Quantum Max Cut on the Möbius–Kantor graph, with weights

On 16 qubits, hᵢⱼ = (1 − SWAPᵢⱼ)/2 projects on a singlet. Bound the top eigenvalue λ of Σ w hᵢⱼ over the 24 edges:
w = 2 on 1–6, 1–16, 2–3, 2–13, 3–8, 4–5, 4–15, 5–10, 6–7, 7–8, 7–12, 9–10, 10–11, 11–16, 12–13, 13–14, 15–16
w = 1 on 1–2, 3–4, 5–6, 8–9, 9–14, 11–12, 14–15

Bounds are rounded outwards (lower ones down, upper ones up). Percentages come from the printed bounds, and the share of λ that the matching achieves is rounded down.

Any state's score bounds λ from below. A maximum cut, {1,3,5,7,9,11,13,15} | {2,4,6,8,10,12,14,16}, takes every edge, and scores 41/2 as a product state. Singlets on the matching 1–6, 2–3, 4–15, 5–10, 7–12, 8–9, 11–16, 13–14 leave 1/4 on the other edges, and score 15 + 26/4 = 21.5.

From above, a star of d edges has Σh ≤ (d+1)/2, so the positive parts of 2⟨h⟩ − 1 form a fractional matching. Its dual, yᵢ + yⱼ ≥ w with y = 2 on {4,6,10,16} and 1 on {2,3,7,8,12,13,14} (0 elsewhere), gives λ ≤ (41 + 15)/2 = 28.

Squares of Hermitian operators are nonnegative, and expand by h² = h and {hᵢⱼ, hᵢₖ} = (hᵢⱼ + hᵢₖ − hⱼₖ)/2. Images are under (1 6)(2 5)(3 4)(7 16)(8 15)(9 14)(10 13)(11 12).
  (3 − (h₁,₂ + h₁,₁₆) − 2h₁,₆)² = 9 − 3.5(h₁,₂ + h₁,₁₆) − 6h₁,₆ − (h₂,₆ + h₆,₁₆) − 0.5h₂,₁₆, weight 24, 2 images
  (2 − (h₁,₂ + h₂,₃ + h₂,₁₃))² = 4 − 2(h₁,₂ + h₂,₃ + h₂,₁₃) − 0.5(h₁,₃ + h₁,₁₃ + h₃,₁₃), weight 42, 2 images
  (3 − 2(h₂,₃ + h₃,₈))² = 9 − 6(h₂,₃ + h₃,₈) − 2h₂,₈, weight 7, 2 images
  (5 − 3(h₂,₃ + h₃,₈) − h₃,₄)² = 25 − 15(h₂,₃ + h₃,₈) − 6h₃,₄ − 1.5(h₂,₄ + h₄,₈) − 4.5h₂,₈, weight 14, 2 images
  (2 − (h₃,₈ + h₇,₈ + h₈,₉))² = 4 − 2(h₃,₈ + h₇,₈ + h₈,₉) − 0.5(h₃,₇ + h₃,₉ + h₇,₉), weight 42, 2 images
  (2 − (h₈,₉ + h₉,₁₀ + h₉,₁₄))² = 4 − 2(h₈,₉ + h₉,₁₀ + h₉,₁₄) − 0.5(h₈,₁₀ + h₈,₁₄ + h₁₀,₁₄), weight 42, 2 images
  (2 − (h₇,₁₂ + h₁₁,₁₂ + h₁₂,₁₃))² = 4 − 2(h₇,₁₂ + h₁₁,₁₂ + h₁₂,₁₃) − 0.5(h₇,₁₁ + h₇,₁₃ + h₁₁,₁₃), weight 42, 2 images
  (2 − (h₂,₁₃ + h₁₂,₁₃ + h₁₃,₁₄))² = 4 − 2(h₂,₁₃ + h₁₂,₁₃ + h₁₃,₁₄) − 0.5(h₂,₁₂ + h₂,₁₄ + h₁₂,₁₄), weight 126, 2 images
  (2 − (h₁,₁₆ + h₁₁,₁₆ + h₁₅,₁₆))² = 4 − 2(h₁,₁₆ + h₁₁,₁₆ + h₁₅,₁₆) − 0.5(h₁,₁₁ + h₁,₁₅ + h₁₁,₁₅), weight 126, 2 images
The weighted sum is ≥ 0, with constant 2×24×9 + 2×42×4 + 2×7×9 + 2×14×25 + 2×42×4 + 2×42×4 + 2×42×4 + 2×126×4 + 2×126×4 = 4618. Dropping non-edges, each coefficient of −h should reach 168w:
  1–2, 5–6: 24×3.5 + 42×2 = 168
  1–6: 2×24×6 = 288, short by 48
  1–16, 6–7: 24×3.5 + 126×2 = 336
  2–3, 4–5: 42×2 + 7×6 + 14×15 = 336
  2–13, 5–10: 42×2 + 126×2 = 336
  3–4: 2×14×6 = 168
  3–8, 4–15: 7×6 + 14×15 + 42×2 = 336
  7–8, 15–16: 42×2 + 126×2 = 336
  7–12, 11–16: 42×2 + 126×2 = 336
  8–9, 14–15: 2×42×2 = 168
  9–10, 13–14: 42×2 + 126×2 = 336
  9–14: 2×42×2 = 168
  10–11, 12–13: 42×2 + 126×2 = 336
  11–12: 2×42×2 = 168
Since h ≤ 1, λ ≤ (4618 + 48)/168 < 27.7739.

Diagonalization certifies 26.0164 ≤ λ ≤ 26.0165. Measured from the lower end, the stars are 7.6% off and these squares 6.8%. At level k of a hierarchy, a semidefinite program finds the best sum of squares of degree-k polynomials in Paulis or swaps:
  Pauli level 1 (64 moments, 0.4 s): λ ≤ 41.0001, 58% off
  swap level 1 (2836 moments, 9 s): λ ≤ 26.5082, 1.9% off
  Pauli level 2 (2836 moments, 11 s): λ ≤ 26.2554, 0.92% off

Uncertified ⟨h⟩ at swap level 1 (in brackets, the top eigenstate), for one edge of each symmetry class: 0.52 (0.50) on 1–2, 0.75 (0.74) on 1–6, 0.62 (0.60) on 1–16, 0.73 (0.71) on 2–3, 0.64 (0.62) on 2–13, 0.45 (0.46) on 3–4, 0.69 (0.68) on 3–8, 0.64 (0.63) on 7–8, 0.67 (0.66) on 7–12, 0.57 (0.54) on 8–9, 0.66 (0.67) on 9–10, 0.65 (0.62) on 9–14, 0.64 (0.63) on 10–11, 0.58 (0.53) on 11–12.

By the printed squares alone, the matching achieves 21.5/27.7739 ≥ 77.4% of λ.